Choosing moments to bound the energy of a nine-site piece of the triangular lattice in the attractive Hubbard model

The sites, with one orbital each, lie on a triangular grid:

   1   2   3
 4       5   6   7
           8   9

The 13 nearest-neighbour bonds are 1–2–3, 5–6–7, 8–9, 1–4, 2–5, 3–5, 3–6, 5–8, 6–8, 6–9 and 7–9. The Hamiltonian is H = −Σ tᵢⱼhᵢⱼ + U Σ nᵢ↑nᵢ↓, where hᵢⱼ = Σσ (c†ᵢσ cⱼσ + h.c.) hops along a bond. The hopping tᵢⱼ is −1.5 on 7–9, and −1 on the other bonds, with U = −2.

E₀ is the lowest energy of this finite lattice model with eight electrons. Which of 10 families of constraints raise a lower bound on it most?

Bounds are rounded outwards (lower ones down, upper ones up). Unless stated otherwise, gaps and percentages come from the printed numbers.

The one-electron levels are −2, −1.974, −1.273, −1.174, −0.364, 0.217, 1.078, 1.974 and 3.516, so eight free electrons close a shell below a gap of 0.810, at a total of −12.84. With the interaction, the best determinant found gives E₀ ≤ −16.80682, and a Lanczos vector of spin 0 over 15,876 determinants gives E₀ ≤ −17.25245. Their difference, 0.44563, serves as the correlation energy.

A ground state makes the matrix ⟨A†B⟩ positive semidefinite for A, B in any list of operators, and has ⟨A†(Σnᵢ − 8)⟩ = 0, so the least ⟨H⟩ under these conditions is a lower bound. The first list has 1, cᵢσ, nᵢ, nᵢ↑nᵢ↓, cᵢ↑cᵢ↓, the spins Sᵢ and their adjoints. Averaging over spin rotations leaves 270 unknown moments, and the bound is −20.84288, which up to rounding is the free value plus U for four pairs. No state has the optimal moments found. They make site 1 empty, single and double with probabilities p₀ = 0.552, p₁ = 0.000 and p₂ = 0.448, for which Cauchy–Schwarz limits √(⟨h₁₂⟩² + ⟨h₁₄⟩²) to √(8p₁)(√p₀ + √p₂) = 0.00, yet they have √(1.332² + 1.288²) = 1.85.

At site 2 the equations of motion are
  [c₂↑, H] = c₁↑ + c₃↑ + c₅↑ − 2n₂↓c₂↑,
  [n₂↓c₂↑, H] = −2n₂↓c₂↑ + (n₂↓c₁↑ − S⁻₂c₁↓ + c†₁↓c₂↑c₂↓) + (n₂↓c₃↑ − S⁻₂c₃↓ + c†₃↓c₂↑c₂↓) + (n₂↓c₅↑ − S⁻₂c₅↓ + c†₅↓c₂↑c₂↓).
They suggest some of these 10 candidates, each taken together with adjoints, spin-rotated images and i ↔ j:
- Hubbard operators: nᵢ↓cᵢ↑ on the 9 sites
- hops: Σσ c†ᵢσ cⱼσ on the 13 bonds
- triplet pairs: cᵢ↑cⱼ↑ on the 13 bonds
- spin-dressed electrons: Sᶻᵢcⱼ↑ + S⁻ᵢcⱼ↓ on the 13 bonds
- pair-dressed holes: c†ⱼ↓cᵢ↑cᵢ↓ on the 13 bonds
- exchange operators: Sᵢ·Sⱼ on the 13 bonds
- spin twists: Sᵢ×Sⱼ on the 13 bonds
- distant pair dressings: c†ₖ↓cᵢ↑cᵢ↓ on the 11 pairs i, k two bonds apart
- distant hops: c†ᵢσ cₖσ′ on the 11 pairs i, k two bonds apart
- two-site density matrices: ρ ⪰ 0 on the 13 bonds

Each round tries every candidate left. The table gives the share of the remaining gap that it closes, and the best is kept. A row ends when its family is kept. We stop after six rounds. Figures for sets whose bounds aren't printed use unrounded values.

candidate | round 1 | round 2 | round 3 | round 4 | round 5 | round 6
Hubbard operators | 90%
hops | 49% | 0% | 0.2% | 29% | 8% | 11%
triplet pairs | 0% | 0% | 0% | 31%
spin-dressed electrons | 53% | 49%
pair-dressed holes | 0% | 25% | 31%
exchange operators | 0% | 0% | 0% | 0.1% | 0% | <0.1%
spin twists | 0% | 0% | <0.1% | <0.1% | 0% | <0.1%
distant pair dressings | 0% | 11% | 12% | 30% | 19%
distant hops | 15% | 0% | 0% | 15% | 4% | 3%
two-site density matrices | 38% | 5% | 1% | 8% | 5% | 3%

round | added | moments | largest block | seconds for the kept set | E₀ ≥ | gap/correlation energy
1 | Hubbard operators | 378 | 18 | 0.1 | −17.62909 | 85%
2 | spin-dressed electrons | 994 | 44 | 0.8 | −17.44387 | 43%
3 | pair-dressed holes | 1978 | 70 | 3.0 | −17.38453 | 30%
4 | triplet pairs | 2026 | 70 | 3.0 | −17.34352 | 20%
5 | distant pair dressings | 3218 | 92 | 12 | −17.32598 | 17%
6 | hops | 3388 | 92 | 12 | −17.31823 | 15%

The pair-dressed holes work together with the Hubbard operators: they raise the bound by under 0.001 in round 1, but by 0.093 in round 2. Once the Hubbard operators are in, the gain from spin-dressed electrons falls from 1.894 to 0.18522. Leaving one family out of the final set multiplies its gap by 7.4 (Hubbard operators), 2.3 (spin-dressed electrons), 2.4 (pair-dressed holes), 1.07 (triplet pairs), 1.27 (distant pair dressings) and 1.12 (hops).

Here are some uncertified moments of the optima found, beside the trial state's. Spin correlations are left out where the energy needn't fix them yet.

moment | round 1 | round 2 | round 6 | trial state
⟨n₁⟩ | 0.831 | 0.872 | 0.879 | 0.893
⟨n₂⟩ | 0.822 | 0.793 | 0.774 | 0.765
⟨n₃⟩ | 0.886 | 0.859 | 0.845 | 0.823
⟨n₄⟩ | 0.374 | 0.361 | 0.316 | 0.287
⟨n₅⟩ | 1.213 | 1.242 | 1.289 | 1.320
⟨n₁↑n₁↓⟩ | 0.274 | 0.282 | 0.278 | 0.279
⟨n₂↑n₂↓⟩ | 0.273 | 0.245 | 0.225 | 0.216
⟨n₃↑n₃↓⟩ | 0.311 | 0.284 | 0.258 | 0.234
⟨n₄↑n₄↓⟩ | 0.110 | 0.102 | 0.075 | 0.059
⟨n₅↑n₅↓⟩ | 0.456 | 0.460 | 0.469 | 0.477
⟨h₁₂⟩ | −1.240 | −1.301 | −1.339 | −1.383
⟨h₁₄⟩ | −1.013 | −0.987 | −0.960 | −0.944
⟨h₂₃⟩ | −0.702 | −0.649 | −0.597 | −0.567
⟨h₂₅⟩ | −0.706 | −0.698 | −0.679 | −0.648
⟨h₃₅⟩ | −0.918 | −0.912 | −0.970 | −1.010
⟨S₁·S₂⟩ | – | −0.112 | −0.125 | −0.132
⟨S₁·S₄⟩ | – | −0.088 | −0.084 | −0.080
⟨S₂·S₃⟩ | – | −0.033 | −0.035 | −0.034
⟨S₂·S₅⟩ | – | −0.032 | −0.037 | −0.036

The mean occupations per one-electron orbital, each rounded on its own, are:

level | round 1 | round 2 | round 6 | trial state
−2.000 | 1.944 | 1.956 | 1.952 | 1.952
−1.974 | 1.939 | 1.960 | 1.951 | 1.948
−1.273 | 1.790 | 1.808 | 1.859 | 1.890
−1.174 | 1.752 | 1.782 | 1.858 | 1.901
−0.364 | 0.404 | 0.296 | 0.210 | 0.155
0.217 | 0.115 | 0.098 | 0.070 | 0.055
1.078 | 0.032 | 0.054 | 0.046 | 0.045
1.974 | 0.016 | 0.030 | 0.032 | 0.033
3.516 | 0.008 | 0.016 | 0.022 | 0.021

With the multipliers checked in interval arithmetic, the families kept give −17.31823 ≤ E₀ ≤ −17.25245. For other values of U, here is the bracket with the first list and Hubbard operators, and the share of it that one more family closes.

U | −8 | 1 | 2 | 4 | 8 | 16
E₀ ≤ | −36.115 | −11.095 | −9.651 | −7.630 | −5.696 | −4.407
E₀ ≥ | −37.271 | −11.256 | −10.194 | −8.904 | −7.670 | −6.790
hops | 0% | 0% | 0% | 0% | 0% | 0%
triplet pairs | 0% | 0% | 0% | 0% | 0% | 0%
spin-dressed electrons | 21% | 71% | 68% | 64% | 64% | 65%
pair-dressed holes | 29% | 17% | 12% | 7% | 4% | 2%
exchange operators | 0% | 0% | 0% | 0% | 0% | 0%
spin twists | 0% | 0% | 0% | 0% | 0% | 0%
distant pair dressings | 5% | 8% | 5% | 4% | 3% | 1%
distant hops | 0% | 0% | 0% | 0% | 0% | 0%
two-site density matrices | 6% | 4% | 7% | 14% | 28% | 48%